Partition function of an Ising spin glass on a random cubic graph

Spins σ = ±1 on sites a to l have H = −ΣJσσ′ over 18 bonds.
J = 1: ad, af, ai, ck, df, dh, ei, ej, fg, kl
J = −1: bc, bj, bl, cg, ek, gi, hj, hl
Bound ln Z at kT = 2.

Bounds are rounded outwards (lower ones down, upper ones up), and the gaps between them come from the printed numbers.

As a trial state, keep only the tree ad, ai, bj, bl, cg, ck, df, dh, ei, hl, kl. Correlations multiply along it, with t = tanh(1/2) = 0.4621, so the other bonds' J⟨σσ⟩ are: af via d, t²; bc via lk, t³; ej via iadhlb, −t⁷; ek via iadhl, t⁶; fg via dhlkc, t⁶; gi via cklhda, −t⁷; hj via lb, t³. Gibbs–Bogoliubov adds (t² + 2t³ + 2t⁶ − 2t⁷)/T to 12 ln 2 + 11 ln cosh(1/2), so ln Z ≥ 9.849. Retuning the tree's correlations gives 9.978, with bl moving most, to −0.71.

If a random tree contains each bond with probability ρ, then H is the mean of tree models with couplings J/ρ, and convexity bounds ln Z from above. With the two trees
ad, af, bc, bl, cg, dh, ei, ej, ek, fg, hj
ad, ai, bj, ck, df, dh, ei, ej, gi, hl, kl
equally likely, ln Z ≤ 12 ln 2 + 4 ln cosh(1/2) + 7 ln cosh(1) ≤ 11.835. Over all 7,485 spanning trees, ρ is the effective resistance: it runs from about 0.54 on af to about 0.71 on dh. The unrounded values give 11.659.

Any n sites can hold Σρ ≤ n − 1, and within that limit the best ρ evens out |J|/ρ. The densest part is the whole graph, with Σ|J| = 18 for eleven tree bonds. So ln Z ≤ 12 ln 2 + 11 ln cosh(9/11) ≤ 11.650, whatever the signs.

Splitting Z by the relative signs of some spins merges them into one, which feels the sum of their fields. Each line bounds one branch's ln Z with its own best ρ, after any constant ΣJσσ′/T among the merged spins.
a = g: field −c + d + 2f; 11 ln 2 + 2 ln cosh(1) + 7 ln cosh(11/14) + ln cosh(1/2) ≤ 10.5816
a = −g: field c + d + 2i; 11 ln 2 + ln cosh(1) + 8 ln cosh(13/16) + ln cosh(1/2) ≤ 10.5713
a = g = f: field −c + 2d; 1 + 10 ln 2 + ln cosh(1) + 7 ln cosh(11/14) + ln cosh(1/2) ≤ 10.4547
a = g = −f: field −c; −1 + 10 ln 2 + 6 ln cosh(3/4) + 3 ln cosh(1/2) ≤ 7.8415
a = −g = f: field c + 2d + 2i; 10 ln 2 + 2 ln cosh(1) + 7 ln cosh(6/7) ≤ 10.1062
a = −g = −f: field c + 2i; 10 ln 2 + ln cosh(1) + 7 ln cosh(11/14) + ln cosh(1/2) ≤ 9.4547
a = g = f = b: field −2c + 2d − j − l; 1 + 9 ln 2 + 2 ln cosh(1) + 5 ln cosh(9/10) + ln cosh(1/2) ≤ 10.026
a = g = f = −b: field 2d + j + l; 1 + 9 ln 2 + ln cosh(1) + 3 ln cosh(5/6) + 2 ln cosh(3/4) + 2 ln cosh(1/2) ≤ 9.369
a = g = −f = b: field −2c − j − l; −1 + 9 ln 2 + ln cosh(1) + 5 ln cosh(4/5) + 2 ln cosh(1/2) ≤ 7.367
a = g = −f = −b: field j + l; −1 + 9 ln 2 + 5 ln cosh(7/10) + 3 ln cosh(1/2) ≤ 6.736
a = −g = f = b: field 2d + 2i − j − l; 9 ln 2 + 2 ln cosh(1) + 5 ln cosh(9/10) + ln cosh(1/2) ≤ 9.026
a = −g = f = −b: field 2c + 2d + 2i + j + l; 9 ln 2 + 8 ln cosh(1) ≤ 9.709
a = −g = −f = b: field 2i − j − l; 9 ln 2 + ln cosh(1) + 5 ln cosh(4/5) + 2 ln cosh(1/2) ≤ 8.367
a = −g = −f = −b: field 2c + 2i + j + l; 9 ln 2 + 2 ln cosh(1) + 5 ln cosh(9/10) + ln cosh(1/2) ≤ 9.026
The table sums Z over these branches and those of further splits, giving each its own retuned tree for the lower bound. The spins are picked greedily for the upper bound, in an untimed search. Gaps are relative to ln Z − 12 ln 2, which by enumeration is 2.222.
spins merged | ln Z ≥ | ln Z ≤ | gap | time
ag | 10.129 | 11.270 | 51% | 0.1 s
agf | 10.165 | 11.219 | 47% | 0.2 s
agfb | 10.290 | 11.214 | 42% | 0.4 s
agfbh | 10.437 | 10.894 | 21% | 0.3 s
agfbhe | 10.506 | 10.879 | 17% | 0.6 s
agfbhek | 10.539 | 10.540 | 0.045% | 0.1 s

Of one ring of 3 bonds, none is frustrated; of three rings of 4 bonds, afgi is frustrated. Enumeration gives the levels −14 (×4), −12 (×14), −10 (×48), −8 (×154), … and ln Z = 10.540. Bethe's choice ρ = 1 gives 10.480, which the bounds already show to be too low. At other temperatures, without branching, ln Z is bounded as follows.
T | tree ≥ | exact | reweighted ≤
8 | 8.40 | 8.46 | 8.55
4 | 8.68 | 8.89 | 9.22
1 | 15.62 | 15.99 | 19.11
1/2 | 29.40 | 29.45 | 36.71